Intermediate Hamiltonians for the field of a Gaussian charge

In the continuum in three dimensions, H = −½∇² + V(r) in atomic units, with V(r) = −erf(r)/r. Bound the lowest level E with ℓ = 0 and with ℓ = 1, by splitting off a solvable Coulomb Hamiltonian H₀ and projecting the rest on N functions. Errors, in brackets, are relative to the binding energy.

Bounds are rounded outwards (lower ones down, upper ones up), and the Sturmians' κ and Z in the safe direction. Errors come from the printed numbers.

Write H = H₀ + W with W > 0. By Cauchy–Schwarz, W ≥ Σ|i⟩(B⁻¹)ᵢⱼ⟨j| for any N functions, where Bᵢⱼ = ⟨i|1/W|j⟩. Bazley takes H₀'s lowest eigenstates, so the levels are bounded below by those of an N×N matrix, but capped at the first level of H₀ that is left out. Ritz's upper bound uses ⟨i|W|j⟩ in place of B⁻¹. Integrals and eigenvalues are enclosed in interval arithmetic, and errors are measured from the middle of a validated node count's interval. The tables give that matrix's lowest eigenvalue, the cap, and the resulting bounds.

For ℓ = 0, −0.33114072 < E < −0.33114071, and the next level is between −0.1015 and −0.1014. The base potential −1.05/r leaves W = 1.05/r − erf(r)/r. H₀'s levels begin −0.55125, −441/3200 and −49/800, and its first two reduced radial functions are r e^(−21r/20) and (1 − 21r/40)r e^(−21r/40). In the first, ⟨1/W⟩ ≈ 19.2570, whose inverse 0.0519292 replaces ⟨W⟩ ≈ 0.382654. For N = 2, with normalized functions, B ≈ [[19.25699, −12.88220], [−12.88220, 113.6512]] and B⁻¹ ≈ [[0.0561898, 0.00636904], [0.00636904, 0.00952077]].
N | matrix's lowest | cap | lower | Ritz | lower, next level
1 | −0.4993 | −441/3200 | −0.500 (51%) | −0.168 (49%) | −0.138 (36%)
2 | −0.4952 | −49/800 | −0.496 (50%) | −0.255 (23%) | −0.129 (27%)
3 | −0.4940 | −441/12800 | −0.494 (49%) | −0.262 (21%) | −0.128 (26%)
4 | −0.4934 | −0.02205 | −0.494 (49%) | −0.265 (20%) | −0.128 (26%)
6 | −0.49302 | −9/800 | −0.494 (49%) | −0.267 (19%) | −0.128 (26%)

The deeper base −5.7/r, tuned for N = 6, has the levels −16.245, −4.06125 and −1.805. In its lowest state, ⟨1/W⟩ ≈ 0.0494084, whose inverse 20.2395 replaces ⟨W⟩ ≈ 31.3942. For N = 2, with normalized functions, B ≈ [[0.0494084, −0.0201146], [−0.0201146, 0.218011]] and B⁻¹ ≈ [[21.0294, 1.94026], [1.94026, 4.76594]].
N | matrix's lowest | cap | lower | Ritz | lower, next level
1 | 3.994 | −4.06125 | −4.07 (1130%) | 15.2 (4690%) | −4.07 (3910%)
2 | −0.0707 | −1.805 | −1.81 (447%) | 0.170 (151%) | −1.81 (1680%)
3 | −0.32965 | −1.0153125 | −1.016 (207%) | −0.307 (7.3%) | −1.016 (901%)
4 | −0.33895 | −0.6498 | −0.650 (96%) | −0.3261 (1.5%) | −0.650 (541%)
6 | −0.33901 | −3249/9800 | −0.3391 (2.4%) | −0.3264 (1.4%) | −0.332 (227%)
The cap sets the lower bound on E at N = 1, 2, 3 and 4.

Bound Coulomb states are not complete, but the Sturmians Sₙ, which are r e^(−κr) times Laguerre polynomials orthonormal in the weight 1/r, are. With a base −Z/r, they make H₀ + ½κ² diagonal, with entries κ(n + 1) − Z for n = 0, 1, …. Projecting W on Sₙ/r then proves E ≥ −½κ² if that diagonal plus B⁻¹ is positive, and no omitted entry is negative. Any Z ≥ 1 keeps W positive, and Z is taken about as large as the omitted entries allow. The Ritz column uses its own κ, at which −½κ² is its result. For N = 1, κ = 0.8198 and Z = 1.63 give the entries −0.8102 and 0.0096, and B⁻¹ ≈ 0.810328 lifts the first to 0.00013. For N = 2, κ = 0.81441 and Z = 2.4 give the entries −1.58559, −0.77118 and 0.04323. Then B ≈ [[0.6231976, −0.06970253], [−0.06970253, 0.6469706]], and the sum [[0.0386091, 0.174986], [0.174986, 0.793338]] has determinant 0.000010.
N | κ | Z | lower | Sturmian Ritz | time
1 | 0.8198 | 1.63 | −0.3361 (1.5%) | −0.299 (9.7%) | 90 ms
2 | 0.81441 | 2.4 | −0.33164 (0.15%) | −0.3272 (1.2%) | 0.3 s
3 | 0.81389 | 3.2 | −0.331209 (0.021%) | −0.33058 (0.17%) | 0.5 s
4 | 0.813837 | 4 | −0.331166 (0.0076%) | −0.331071 (0.021%) | 0.7 s
6 | 0.8138155 | 5.6 | −0.3311479 (0.0022%) | −0.331114 (0.0081%) | 0.8 s
From below, one Sturmian beats the best result with six bound states.

For ℓ = 1, −0.12279495 < E < −0.12279494, and the next level is between −0.05481 and −0.05480. With the base −1.05/r, H₀'s levels begin −441/3200, −49/800 and −441/12800, and its first two reduced radial functions are r²e^(−21r/40) and (1 − 7r/40)r²e^(−7r/20). In the first, ⟨1/W⟩ ≈ 94.5392, whose inverse 0.0105776 replaces ⟨W⟩ ≈ 0.0162740. For N = 2, with normalized functions, B ≈ [[94.5392, −34.0979], [−34.0979, 237.873]] and B⁻¹ ≈ [[0.0111543, 0.00159891], [0.00159891, 0.00443312]].
N | matrix's lowest | cap | lower | Ritz | lower, next level
1 | −0.12723 | −49/800 | −0.1273 (3.7%) | −0.1215 (1.1%) | −0.0613 (12%)
2 | −0.12669 | −441/12800 | −0.1267 (3.2%) | −0.12191 (0.72%) | −0.0568 (3.6%)
3 | −0.12653 | −0.02205 | −0.1266 (3.1%) | −0.12200 (0.65%) | −0.0566 (3.3%)
4 | −0.12645 | −49/3200 | −0.1265 (3.0%) | −0.12204 (0.61%) | −0.0565 (3.1%)
6 | −0.12638 | −441/51200 | −0.1264 (2.9%) | −0.12207 (0.59%) | −0.0564 (2.9%)

The deeper base −3.9/r, tuned for N = 6, has the levels −1.90125, −0.845 and −0.4753125. In its lowest state, ⟨1/W⟩ ≈ 0.429564, whose inverse 2.32794 replaces ⟨W⟩ ≈ 3.05309. For N = 2, with normalized functions, B ≈ [[0.4295643, −0.1612999], [−0.1612999, 1.102858]] and B⁻¹ ≈ [[2.46322, 0.360261], [0.360261, 0.959425]].
N | matrix's lowest | cap | lower | Ritz | lower, next level
1 | 0.4267 | −0.845 | −0.845 (588%) | 1.16 (1040%) | −0.845 (1440%)
2 | −0.0859 | −0.4753125 | −0.476 (288%) | −0.064 (48%) | −0.476 (769%)
3 | −0.12159 | −0.3042 | −0.305 (148%) | −0.1199 (2.4%) | −0.305 (457%)
4 | −0.122960 | −0.21125 | −0.212 (73%) | −0.12257 (0.18%) | −0.212 (287%)
6 | −0.122966 | −0.118828 | −0.12297 (0.14%) | −0.12258 (0.18%) | −0.1189 (117%)
The cap sets the lower bound on E at N = 1, 2, 3 and 4.

With Sturmians, the entries are κ(n + 2) − Z. For N = 1, κ = 0.49624 and Z = 1.48 give the entries −0.48752 and 0.00872, and B⁻¹ ≈ 0.4875238 lifts the first to 3.8×10⁻⁶. For N = 2, κ = 0.49582 and Z = 1.98 give the entries −0.98836, −0.49254 and 0.00328. Then B ≈ [[1.0115986, −0.012976518], [−0.012976518, 1.0009188]], and the sum [[0.0003388, 0.01282], [0.01282, 0.5067]] has determinant 7.3×10⁻⁶.
N | κ | Z | lower | Sturmian Ritz | time
1 | 0.49624 | 1.48 | −0.12313 (0.27%) | −0.12249 (0.25%) | 60 ms
2 | 0.49582 | 1.98 | −0.12292 (0.10%) | −0.12260 (0.16%) | 0.2 s
3 | 0.49569 | 2.4 | −0.122855 (0.049%) | −0.12267 (0.10%) | 0.3 s
4 | 0.495622 | 2.9 | −0.122821 (0.021%) | −0.122715 (0.065%) | 0.4 s
6 | 0.4955803 | 3.9 | −0.1228000 (0.0041%) | −0.122769 (0.021%) | 0.7 s
From below, two Sturmians beat the best result with six bound states.